Freezing one spin at a time: a lower bound for a C₁₂H₁₂ dication with one hexagon in the Hubbard model

The neutral parent is C₁₂H₁₂, with the SMILES [CH2]C(=C)c1ccccc1C([CH2])=C. Its 12 carbons, numbered in that order, have one π orbital each, and the 12 bonds are 1–2–3, 4–5–…–11, 2–4, 4–9 and 10–12. The Hamiltonian is H = −t Σ hᵢⱼ + U Σ nᵢ↑nᵢ↓, where hᵢⱼ = Σσ (c†ᵢσ cⱼσ + h.c.) hops along a bond. Here t = 1 and U = 2, so energies are in units of t.

We bound E₀, the lowest energy of this finite lattice model with 10 π electrons, from below using only 12×12 matrices.

Bounds are rounded outwards (lower ones down, upper ones up), unless marked “about”. Gaps and percentages come from the printed numbers.

The Hückel levels are ±2.323, ±1.695, ±1.545, ±0.902, ±0.729 and 0 (twice), so 10 free electrons close a shell below a gap of 0.729. Minimizing the one-body part and the interaction separately gives about −14.39. From above, the best determinant found, which breaks spin symmetry with |n↑ − n↓| up to 0.42, gives −10.003 and a Lanczos vector of spin 0 over 627,264 determinants gives E₀ ≤ −10.716, a correlation energy of 0.713.

Every multiplet has a state with five electrons of each spin. Write H = H↑ + H↓, where H↑ has the up spins' one-body terms and half of the interaction. The down electrons don't move in H↑ (a Falicov–Kimball model), so its minimum is found by freezing them on five atoms, raising those by 1, and filling the lowest five levels. H↓ has the same minimum. There are 792 patterns, in 214 symmetry classes, and all were bounded in interval arithmetic in 0.02 s. These are the lowest eight and the highest two. A bond is cut if just one of its ends holds a frozen electron.

frozen on | equivalent patterns | bonds cut | moving electrons there | energy ≥
{1, 3, 6, 11, 12} | 2 | 6 | 0.97 | −5.9670
{1, 3, 4, 11, 12} | 2 | 7 | 0.97 | −5.9669
{1, 3, 5, 11, 12} | 2 | 6 | 0.98 | −5.9642
{1, 3, 6, 8, 11} | 4 | 7 | 1.01 | −5.8372
{1, 3, 4, 6, 11} | 4 | 8 | 1.02 | −5.8349
{1, 3, 4, 8, 11} | 4 | 8 | 1.02 | −5.8327
{1, 2, 3, 11, 12} | 2 | 3 | 1.25 | −5.8171
{1, 3, 5, 7, 11} | 4 | 7 | 1.07 | −5.8039
{4, 5, 6, 7, 9} | 2 | 4 | not unique | −4.8299
{4, 5, 6, 7, 8} | 2 | 3 | not unique | −4.8194

With {1, 3, 6, 11, 12} frozen, the filled levels are −2.233, −1.465, −1.232, −0.705 and −0.331, and the next is 1.000. Before rounding, the filled levels add up to the table's first energy, so E₀ ≥ 2×(−5.9670) = −11.9340. That closes 67% of the distance from −14.39 to the upper bound and leaves 171% of the correlation energy.

Nothing yet makes the frozen and the moving electrons share one density, as the two spins do at Sᶻ = 0 in any multiplet. Adding Σ wᵢ(nᵢ↑ − nᵢ↓) to H↑ and subtracting it from H↓ leaves H unchanged, and keeps the halves mirror images. A moving electron now pays wᵢ and a frozen one −wᵢ. The table gives mean densities per spin and atom for the pattern above, each rounded on its own, and tuned values of w, with w₁ = 0.

equivalent atoms | frozen | moving | trial state | w
1, 3, 11, 12 | 1 | 0.16 | 0.31 | 0
2, 10 | 0 | 0.64 | 0.42 | 0.23
4, 9 | 0 | 0.52 | 0.49 | 0.22
5, 8 | 0 | 0.56 | 0.48 | 0.21
6, 7 | 1/2 | 0.46 | 0.49 | 0.21

lowest patterns now | bonds cut | filled levels' sum ≥ | Σw over the pattern | energy ≥
{1, 2, 5, 7, 10} | 9 | −4.5829 | 0.88 | −5.4629
{1, 2, 5, 9, 11} | 8 | −4.8015 | 0.66 | −5.4615
{1, 2, 5, 7, 11} | 7 | −4.8112 | 0.65 | −5.4612
{1, 2, 5, 10, 11} | 6 | −4.7911 | 0.67 | −5.4611
{1, 4, 6, 8, 10} | 11 | −4.5897 | 0.87 | −5.4597
{1, 2, 7, 9, 11} | 8 | −4.7987 | 0.66 | −5.4587

So E₀ ≥ 2×(−5.4629) = −10.9258, and the gap shrinks by 83%, to 29% of the correlation energy. For other U and electron numbers N the same steps give:

U | N | a lowest pattern at w = 0 | bonds cut | E₀ ≥ | with tuned w | E₀ ≤ (determinant)
−4 | 10 | {2, 4, 6, 8, 10} | 11 | −27.636 | −27.402 | −25.255
0.5 | 10 | {1, 3, 4, 11, 12} | 7 | −13.673 | −13.334 | −13.268
4 | 10 | {1, 3, 6, 11, 12} | 6 | −10.401 | −9.299 | −7.082
8 | 10 | {1, 3, 6, 11, 12} | 6 | −8.857 | −7.854 | −4.981
16 | 10 | {1, 3, 6, 11, 12} | 6 | −7.774 | −7.125 | −4.260
2 | 8 | {1, 3, 11, 12} | 4 | −11.912 | −10.903 | −10.135
2 | 12 | {1, 3, 4, 6, 8, 10} | 12 | −10.365 | −10.365 | −9.090